Temple and Lehmann bounds for a Gaussian shell in two dimensions, |m| = 1

In the continuum in two dimensions, H = −∇² + V(r) (ħ = 1, mass ½), with V(r) = −40e^(−(r − 2)²). Bound the lowest level E with |m| = 1, using N-term polynomials in r times r^(3/2) e^(−r) or in r² times r^(3/2) e^(−0.25r²) as reduced radial functions. Errors are relative to the binding energy.

Bounds are rounded outwards (lower ones down, upper ones up), and Temple's parameter ρ is rounded down. Errors and the gap come from the printed numbers.

Temple's bound, E ≥ ⟨H⟩ − σ²/(ρ − ⟨H⟩) with σ² = ⟨H²⟩ − ⟨H⟩², follows from (H − E)(H − ρ) ≥ 0. It needs a ρ above ⟨H⟩ and no higher than the rest of this sector's spectrum. A validated node count allows ρ = −22.8. For reference, node counting gives −33.851 < E < −33.850. The tables give the N-term Ritz upper bound, that state's variance and Temple bound, and Lehmann's lower bound. Brackets give errors from the middle of the node count's interval.

For u = r^(3/2) e^(−r), Hu/u = 3/r − 1 − 40e^(−(r − 2)²). ⟨1/r⟩ = 2/3 ≈ 0.666667 and ⟨e^(−(r − 2)²)⟩ ≈ 0.590874, so ⟨H⟩ ≈ −22.6350. The square is 9/r² − 6/r + 1 − 240e^(−(r − 2)²)/r + 80e^(−(r − 2)²) + 1600e^(−2(r − 2)²), so ⟨H²⟩ ≈ 6.00 − 4.00 + 1.00 − 83.91 + 47.27 + 726.66 ≈ 693.0 and σ² ≈ 180.7. As ⟨H⟩ isn't below ρ, there is no lower bound yet.
With u normalized and ru added, the matrices of 1, H and H² are S ≈ [[1, 2], [2, 5]], H ≈ [[−22.635, −43.6134], [−43.6134, −89.8833]] and G ≈ [[693.018, 1334.86], [1334.86, 2697.25]]. From the unrounded entries, Ritz's equation is λ² + 28.6046λ + 132.378 ≈ 0.
N | Ritz | its σ² | its Temple bound | Lehmann
1 | −22.6 (33%) | 181 | none | none
2 | −22.7 (33%) | 178 | none | none
3 | −26.39 (22%) | 138 | −64.9 (92%) | −64.6 (91%)
4 | −29.05 (14%) | 111 | −46.9 (39%) | −45.5 (34%)
6 | −29.68 (12%) | 95.06 | −43.5 (29%) | −42.5 (26%)
8 | −31.6 (6.6%) | 67.6 | −39.3 (16%) | −37.7 (11%)
At N = 8 (1.4 s), the Ritz state's innermost 1% of probability carries 36% of σ², and its outermost 1% carries 16%.

For u = r^(3/2) e^(−0.25r²), Hu/u = 2 − 0.25r² − 40e^(−(r − 2)²). ⟨r²⟩ = 4 and ⟨e^(−(r − 2)²)⟩ ≈ 0.7065136, so ⟨H⟩ ≈ −27.2605. The square is 4 − r² + 0.0625r⁴ − 160e^(−(r − 2)²) + 20r²e^(−(r − 2)²) + 1600e^(−2(r − 2)²), so ⟨H²⟩ ≈ 4.000 − 4.000 + 1.500 − 113.042 + 54.695 + 915.442 ≈ 858.595 and σ² ≈ 115.46. Temple subtracts 115.46/4.4605 ≈ 25.88.
Adding r²u gives S ≈ [[1, 4], [4, 24]], H ≈ [[−27.2605, −107.39], [−107.39, −516.766]] and G ≈ [[858.595, 3391.75], [3391.75, 15254.8]]. From the unrounded entries, Ritz's equation is λ² + 38.9875λ + 319.341 ≈ 0. Lehmann's bound, the best Temple bound in the span, is the root below ρ of det(G − ρH − λ(H − ρS)), here λ² + 55.9684λ + 167.317 ≈ 0.
N | Ritz | its σ² | its Temple bound | Lehmann
1 | −27.26 (19%) | 115.5 | −53.2 (57%) | −53.2 (57%)
2 | −27.28 (19%) | 114.5 | −52.9 (56%) | −52.8 (56%)
3 | −29.77 (12%) | 82.9 | −41.7 (23%) | −41.4 (22%)
4 | −32.0 (5.5%) | 45.2 | −37.0 (9.3%) | −36.6 (8.1%)
6 | −32.7 (3.4%) | 29.9 | −35.8 (5.8%) | −35.4 (4.6%)
8 | −33.09 (2.2%) | 22.8 | −35.4 (4.6%) | −35.0 (3.4%)
At N = 8 (1.4 s), the Ritz state's innermost 1% of probability carries 13% of σ², and its outermost 1% carries 37%.

With ρ = −22.8, the tables give at best −35.0 ≤ E ≤ −33.09, a gap of 5.6%.